Lowest level of a polyomino of 19 squares with free and repulsive walls

· · · A B · ·
· · C D E F ·
G H I J K L M
N O P Q R · S

In the union of these 19 unit squares, a particle has the energy ∫|∇ψ|² + ∮αψ², so that ∂ψ/∂n + αψ = 0 on the boundary. Here α = 3 along the left of GN, the right of MS and the top of M; and α = 0 (free, or Neumann) on every other wall. Bound the lowest eigenvalue λ, in the continuum. Also bound s = ∫ψ² over the walls with α = 3, for the normalized ground state.

Bounds are rounded outwards (lower ones down, upper ones up). Gaps and the bounds on s come from the printed numbers.

A constant ψ gives λ ≤ (3×5)/19 = 15/19. Along a straight run of squares, the energy per unit probability is at least the lowest level of an interval with the same length and end coefficients.

direction | runs | length | α at the ends | level ≥
along x | AB | 2 | 0, 0 | 0
along x | CDEF | 4 | 0, 0 | 0
along x | GHIJKLM | 7 | 3, 3 | 0.1680
along x | NOPQR | 5 | 0, 3 | 0.0867
along x | S | 1 | 0, 3 | 1.4219
along y | ADJQ, BEKR | 4 | 0, 0 | 0
along y | CIP | 3 | 0, 0 | 0
along y | FL, GN, HO | 2 | 0, 0 | 0
along y | MS | 2 | 0, 3 | 0.4553

No square's two runs are cheaper than A's, so slicing gives only λ ≥ 0.

From above, try a piecewise bilinear ψ with these corner values:

 ·  ·  · 20 19 19  ·  ·
 ·  · 19 19 19 17 14  ·
 2  9 16 18 18 15  7  0
 2  9 14 17 18 15  6  1
 2  9 14 17 18 18  3  1

Summed over A to S, ∫|∇ψ|² = (4 + 16 + 34 + 6 + 52 + 328 + 294 + 226 + 52 + 4 + 54 + 436 + 220 + 294 + 150 + 54 + 6 + 36 + 96)/6 = 1181/3 and ∫ψ² = (13342 + 12328 + 11680 + 12324 + 10738 + 6478 + 1236 + 5296 + 9532 + 11344 + 9828 + 4378 + 550 + 1236 + 4836 + 8676 + 11028 + 10728 + 318)/36 = 36469/9. The integral of ψ² is 77/3 where α = 3. So λ ≤ 4236/36469 ≤ 0.1162.

Hersch's method gives each shared edge its own number p, and adds p∫ψ² over that edge to the energy on one side and −p∫ψ² on the other, which changes nothing in total. Each square then separates into intervals with these Robin coefficients at their ends (α at walls), and λ is at least the lowest square's level. The table gives each interval's two coefficients and its ground state, with rounded constants and coordinates measured within the square, and adds up the exact levels, each rounded down.

square | x ends: ground state | y ends: ground state | level ≥
A | (0, 0.026): cos(0.161x) | (0.069, 0): cos(0.260(1−y)) | 0.0257 + 0.0674 = 0.0931
B | (−0.026, 0): cosh(0.162(1−x)) | (0.125, 0): cos(0.346(1−y)) | −0.0263 + 0.1199 = 0.0936
C | (0, −0.068): cosh(0.264x) | (0.173, 0): cos(0.404(1−y)) | −0.0696 + 0.1634 = 0.0938
D | (0.068, 0.048): cos(0.339x − 0.20) | (0.052, −0.069): cosh(0.144y + 0.38) | 0.1147 − 0.0208 = 0.0939
E | (−0.048, 0.229): cos(0.400x + 0.12) | (0.068, −0.125): cosh(0.258y + 0.27) | 0.1602 − 0.0668 = 0.0934
F | (−0.229, 0): cosh(0.498(1−x)) | (0.386, 0): cos(0.584(1−y)) | −0.2476 + 0.3410 = 0.0934
G | (3, −0.714): sin(0.286x + 0.095) | (0.012, 0): cos(0.109(1−y)) | 0.0815 + 0.0119 = 0.0934
H | (0.714, −0.383): sin(0.228x + 0.31) | (0.043, 0): cos(0.206(1−y)) | 0.0518 + 0.0423 = 0.0941
I | (0.383, −0.087): cos(0.489x − 0.66) | (0.041, −0.173): cosh(0.381y + 0.11) | 0.2387 − 0.1455 = 0.0932
J | (0.087, 0.032): cos(0.342x − 0.25) | (0.03, −0.052): cosh(0.154y + 0.20) | 0.1171 − 0.0238 = 0.0933
K | (−0.032, 0.323): cos(0.505x + 0.063) | (−0.091, −0.068): cosh(0.402(1−y) − 0.17) | 0.2554 − 0.1613 = 0.0941
L | (−0.323, 1.621): sin(0.731(1−x) + 0.42) | (0, −0.386): cosh(0.664y) | 0.5344 − 0.4412 = 0.0932
M | (−1.621, 3): sinh(1.58(1−x) + 0.58) | (0.943, 3): sin(1.61(1−y) + 0.49) | −2.4925 + 2.5880 = 0.0955
N | (3, −0.703): sin(0.326x + 0.11) | (0, −0.012): cosh(0.110y) | 0.1061 − 0.0121 = 0.0940
O | (0.703, −0.322): sin(0.370x + 0.48) | (0, −0.043): cosh(0.209y) | 0.1370 − 0.0437 = 0.0933
P | (0.322, −0.135): cos(0.367x − 0.72) | (0, −0.041): cosh(0.204y) | 0.1350 − 0.0416 = 0.0934
Q | (0.135, −0.005): cos(0.352x − 0.37) | (0, −0.03): cosh(0.174y) | 0.1239 − 0.0304 = 0.0935
R | (0.005, 0): cos(0.0707(1−x)) | (0, 0.091): cos(0.297y) | 0.0049 + 0.0883 = 0.0932
S | (0, 3): cos(1.19x) | (0, −0.943): cosh(1.15y) | 1.4219 − 1.3275 = 0.0944

Hence λ ≥ 0.0931, set by A. Subdividing tightens this. Each row below uses the optimal p on its grid for the lower bound, and Rayleigh–Ritz with piecewise biquadratic functions for the upper one. Graded parts grow as 1:3:5:… from both ends.

parts per side | numbers p | functions | lower | upper | gap/upper | time
1 | 26 | 101 | 0.0936 | 0.1036 | 9.7% | 9 ms
2 equal | 128 | 353 | 0.0968 | 0.1019 | 5.0% | 20 ms
4 graded | 560 | 1313 | 0.0995 | 0.1010 | 1.5% | 60 ms
8 graded | 2336 | 5057 | 0.10038 | 0.10076 | 0.38% | 0.2 s
16 graded | 9536 | 19841 | 0.100632 | 0.100728 | 0.095% | 1.0 s

If α = 3 is changed to β, the old ground state shows that the new level is at most 0.100728 + (β − 3)s.

β | lower | upper | hence
1.5 | 0.08886 | 0.08898 | s ≤ 0.00792
2.7 | 0.09905 | 0.09922 | s ≤ 0.00560
3.3 | 0.10185 | 0.10204 | s ≥ 0.00374
4.5 | 0.10559 | 0.10581 | s ≥ 0.00324

The best biquadratic trial state has s = 0.00466, with 49.0% along the left of GN, 39.8% along the top of M and 11.2% along the right of MS.